The ground-state spin of Fe₈ as a butterfly with four outer sites

All 8 sites are Fe³⁺ (s = 5/2). H = Σ J Sᵢ·Sⱼ over 13 bonds (model values, cm⁻¹):
J = 60 on 1–2, 1–3, 1–4, 2–3, 2–4
J = 30 on 3–5, 3–7, 4–6, 4–8
J = 20 on 1–5, 1–6, 2–7, 2–8
Without diagonalizing, which total spin from 0 to 20 has the least energy E(S)? M is the total Sᶻ.

Bounds are rounded outwards (lower ones down, upper ones up). Differences and the percentage come from the printed bounds.

Lieb–Mattis fails on the loop 1–2–3–1, with its 3 antiferromagnetic bonds. A best collinear state turns 3, 4 down and frustrates 1–2, 1–5, 1–6, 2–7, 2–8, for an energy −3125 + 2×875 = −1375 and |M| = 10.

S(A) sums the spins on the sites A, and a ⊗ b → c gives the sizes of two spins and of their sum. In a coupled state Sᵢ acts as gᵢS(A) (projection theorem), with g = 1 at first. Joining A to B adds the energy K times the product S(A)·S(B), where K = Σ J gᵢgⱼ over the bonds between them:
  Align S(1,7,8) to 15/2: g = 1/3.
  Align S(2,5,6) to 15/2: g = 1/3.
  Align S(3,4) to 5: g = 1/2.
  S(1,7,8) with S(2,5,6), 15/2 ⊗ 15/2 → 9: product (90 − 63.75 − 63.75)/2 = −18.75, K = 60×(1/3)×(1/3) + 4×20×(1/3)×(1/3) = 140/9, energy −875/3; g scales by 1/2 and 1/2.
  S(1,2,5,6,7,8) with S(3,4), 9 ⊗ 5 → 4: product (20 − 90 − 30)/2 = −50, K = 4×60×(1/6)×(1/2) + 4×30×(1/6)×(1/2) = 30, energy −1500.
So min E ≤ −875/3 − 1500 = −5375/3, with S = 4. A matrix-product state certifies E(6) ≤ −1863.6. Any sector with a lower bound above that is out.

Split H − 240M into solvable pieces, whose minima add up to a lower bound. M′ is a piece's own M:
  10 S₃·S(5,7) − 45M′ is least at 5/2 ⊗ 5 → 7/2: 10×(−11.5) − 45×(7/2) = −272.5; likewise S₄·S(6,8)
  15 S(1,2,3)² − 45M′ is least at spin 1/2: 15×0.75 − 45×(1/2) = −11.25; likewise S(1,2,4)²
  10 S(1,3,5)² − 70M′ is least at spin 5/2: 10×8.75 − 70×(5/2) = −87.5; likewise S(1,4,6)², S(2,3,7)² and S(2,4,8)²
  10 S(1,2)·S(3,4) − 10M′ is least at 5 ⊗ 5 → 0: 10×(−30) − 10×0 = −300
Bonds in several pieces get their full J: 2×30 = 60 on 1–2; 30 + 20 + 10 = 60 on 1–3; 20 + 10 = 30 on 3–5 (and bonds equivalent by symmetry). The pieces' fields total 2×70 + 2×45 + 10 = 240 on 1, 2, 3, 4; 70 + 45 = 115 on 5, 6, 7, 8. The field missing on single spins costs at most 4×125×(5/2) = 1250. Subtract the squares' s(s+1) terms, 1837.5. The sum is −2×272.5 − 2×11.25 − 4×87.5 − 300 − 1250 − 1837.5 = −4305, so at M = S, E(S) ≥ −4305 + 240S. That reaches −1863.6 at S ≈ 10.17, and excludes S ≥ 11.

A moment bound minimizes ⟨H⟩ requiring only ⟨O†O⟩ ≥ 0 for spin polynomials O of a given degree (at degree 3, scalars and vectors on connected sites), and that S² acts as S(S+1) in the moments used. Optimality adds two facts about a sector's lowest state: ⟨[H, Sᵢ·Sⱼ×Sₖ]⟩ = 0, and ⟨[O, [H, O]]⟩ ≥ 0 for O = Σ c Sᵢ·Sⱼ. Certified bounds on E(S) (costs are for S = 6), with a dash where one wasn't run:
S | multiplets | degree 1 (10 moments, <0.1 s) ≥ | degree 2 (128, 0.1 s) ≥ | + optimality (128, 0.2 s) ≥ | + degree 3 (645, 0.9 s) ≥ | trial ≤
0 | 2666 | −2085.5 | −1806.4 | – | – | –
1 | 7700 | −2140.8 | −1827.6 | – | – | –
2 | 11,900 | −2177.2 | −1846.0 | – | – | –
3 | 14,875 | −2207.1 | −1862.7 | – | – | –
4 | 16,429 | −2230.1 | −1875.9 | −1872.9 | −1857.0 | −1853.6
5 | 16,576 | −2245.1 | −1883.2 | −1880.4 | −1866.0 | −1863.5
6 | 15,520 | −2250.1 | −1880.9 | −1878.4 | −1865.5 | −1863.6
7 | 13,600 | −2242.5 | −1864.5 | −1861.8 | −1850.9 | −1849.5
8 | 11,200 | −2218.1 | −1826.4 | – | – | –
9 | 8680 | −2170.9 | −1753.7 | – | – | –
10 | 6328 | −2093.0 | −1631.4 | – | – | –
The spins not listed are already excluded.

Degree 1 removes none; degree 2 removes S = 0 to 3, 8, 9 and 10; optimality removes S = 7; degree 3 removes S = 4. E(6) is enclosed to 1.9 cm⁻¹ (0.10% of 1863.6). The bounds don't decide between S = 5 and 6. The trial energy for S = 5 is level with that for 6 to within rounding, and E(5) is enclosed to 2.5. The collinear 10 is ruled out.

Uncertified mean ⟨Sᶻᵢ⟩ at M = S = 6 in the last relaxation (trial state in brackets): 1.16 (1.16) on {1,2}, −1.97 (−1.98) on {3,4}, 1.91 (1.91) on {5,6,7,8}. Over all sites they add up to M, apart from rounding.